Moments of a positive wave function for a sextic potential in three dimensions

A particle in three dimensions has H = −∇² + V with V = r⁶/4 + r⁴/2 + r² (ħ²/2m = 1). E₀ is its lowest energy with angular momentum ℓ = 3. Enclose E₀ by the method of Handy and Bessis, with no trial state.

Bounds are rounded outwards (lower ones down, upper ones up). Gaps and percentages come from the rounded numbers as printed.

Writing ψ = r³Yf(r), with Y a spherical harmonic, makes f a radial function in 9 dimensions, with ∇²f = f″ + 8f′/r and weight r⁸.

The lowest eigenfunction f is positive, so μₙ = (r²ⁿ e^(−r⁴/8 − r²/4), f) are moments of a positive measure; set μ₀ = 1. Moving H onto the test function gives Eμₙ = (H(r²ⁿ e^(−r⁴/8 − r²/4)), f), which fixes each next moment.

Eμ₀ = 9μ₀/2 + 25μ₁/4 gives μ₁ = (4E − 18)/25. Now μ₁ ≥ 0, that is E ≥ 4.5.

Eμ₁ = −18μ₀ + 13μ₁/2 + 33μ₂/4 gives μ₂ = (16E² − 176E + 2268)/825. By Cauchy–Schwarz, μ₀μ₂ − μ₁² ≥ 0, that is −16E² + 44E + 5751 ≥ 0. Its real zeros are near −17.6 and 20.384. It is negative for E ≥ 20.4, so E₀ < 20.4.

Eμ₂ = −44μ₁ + 17μ₂/2 + 41μ₃/4 gives μ₃ = (64E³ − 1248E² + 38288E − 181656)/33825. By Cauchy–Schwarz, μ₁μ₃ − μ₂² ≥ 0, that is −64E⁴ + 880E³ + 48428E² − 437184E − 3218535 ≥ 0. Its real zeros are near −24.7, −4.97, 13.851 and 29.6. It is negative on [4.5, 13.8], so E₀ > 13.8.

So 13.8 ≤ E₀ ≤ 20.4, a gap of 38% of the height above the bottom of the well. Numerically (uncertified) E₀ ≈ 17.36. On the same scale the lower bounds 4.5 and 13.8 miss it by 74% and 21%, and the upper by 18%.